Diffusion coefficient of an exclusion process whose hops depend on four neighbours

Each site of an infinite chain is empty (0) or holds a particle (1). Strings of adjacent sites change at these rates:
001000 ⇌ 000100: 1 both ways
001001 ⇌ 000101: 5 both ways
001010 ⇌ 000110: 1 both ways
011000 ⇌ 010100: 1 both ways
011010 ⇌ 010110: 2 both ways
011011 ⇌ 010111: 1 both ways
101000 ⇌ 100100: 5 both ways
101001 ⇌ 100101: 1 both ways
101011 ⇌ 100111: 1 both ways
111001 ⇌ 110101: 1 both ways
111010 ⇌ 110110: 1 both ways
111011 ⇌ 110111: 2 both ways
In equilibrium the sites are independent, and 0, 1 have probabilities 1/3, 2/3. Particles are conserved, so there is no gap: if nothing else is conserved, hydrodynamics predicts that a wave of small wave number k relaxes at the rate Dk². Bound the Green–Kubo coefficient D.

Bounds are rounded outwards (lower ones down, upper ones up). Percentages come from the printed bounds, and the one after “at least” is rounded down.

The density is 2/3, and the particle number's variance per site is χ = 2/9. By the Varadhan–Spohn formula, Dχ is the infimum of ΣPc(d + δG)². The sum is over the forward moves, of probability P, rate c and particle displacement d, and δG is the change in any weighted count G of local patterns. G = 0 gives Dχ ≤ (2/729) + (4/729)(5) + (4/729) + (4/729) + (8/729)(2) + (16/729) + (4/729)(5) + (8/729) + (16/729) + (16/729) + (16/729) + (32/729)(2) = 202/729, so D ≤ 101/81.

Upper bounds. Let N count a pattern, with * for any site. Scaling one count optimally removes b²/A, where b = ΣPc·d·δG and A = ΣPc·δG². For G = N(1*11) − N(11*1), the flux Pc splits by (d, δG) as (1, −1): 16/729, (1, 0): 398/2187, (1, 1): 16/243, (1, 2): 16/2187. The distinct gains from a pattern of up to 5 sites that contains no 0, alone or less its mirror image:
G | b | A | D ≤
N(1*11) | 64/2187 | 80/729 | 1.212
N(1**11) | 40/6561 | 1096/6561 | 1.246
N(1*111) | 128/6561 | 0.1008 | 1.230
N(1*11) − N(11*1) | 128/2187 | 256/2187 | 1.116
N(1**11) − N(11**1) | 80/6561 | 0.09890 | 1.241
N(1*111) − N(111*1) | 256/6561 | 0.08888 | 1.170
Together, N(1*11) − N(11*1), N(1**11) − N(11**1) and N(1*111) − N(111*1) have A = [[6912,−1776,3264], [−1776,5840,2656], [3264,2656,5248]]/59049 and b = (128/2187, 80/6561, 256/6561). The weights −A⁻¹b = (−0.742, −0.466, 0.259) remove b·A⁻¹b, and give D ≤ 1.072.

Lower bounds. Take other reversible rates a, of either sign, on the same moves, such that forward minus backward rates in a window equal h(window less its last site) − h(window less its first). Then ΣPa·δG = 0 for every G, and Cauchy–Schwarz gives Dχ ≥ (ΣPad)²/Σ(Pa²/c).
With each rule padded to 6 sites, take a = −2 for 001000→000100, −1 for 001001→000101, −1 for 001010→000110, −1 for 011000→010100, 1 for 011011→010111, −1 for 101000→100100, 1 for 101011→100111, 1 for 111001→110101, 1 for 111010→110110, 2 for 111011→110111, and otherwise 0. Then h = −2[**1**] + [**1*1] + [**11*] − [*1**1] + [*11**] − [1**1*] + [1*1**], where brackets test a pattern. So Dχ ≥ (4/27)²/(728/3645), and D ≥ 45/91.

Optimizing over all patterns, or all such rates, within a window:
sites | independent choices of a | D ≥ | D ≤ | seconds
2 | – | – | 1.247 | <0.01
3 | – | – | 1.247 | <0.01
4 | – | – | 1.116 | <0.01
5 | – | – | 1.072 | 0.01
6 | 2 | 0.4956 | 0.9619 | 0.03
7 | – | – | 0.9367 | 0.1
8 | 3 | 0.5078 | 0.9169 | 0.5
10 | 11 | 0.6320 | – | 1

So 0.6320 ≤ D ≤ 0.9169, a width of 31% of the upper bound. The uncorrelated estimate G = 0 is too high by at least 35%. With the same rates at other densities (a on 8 sites, G on 7):
density | bound from G = 0 | D ≥ | D ≤
2/11 | 1.732 | 1.092 | 1.439
2/5 | 1.544 | 0.2036 | 0.9955
6/7 | 1.515 | 1.415 | 1.459
18/19 | 1.800 | 1.788 | 1.794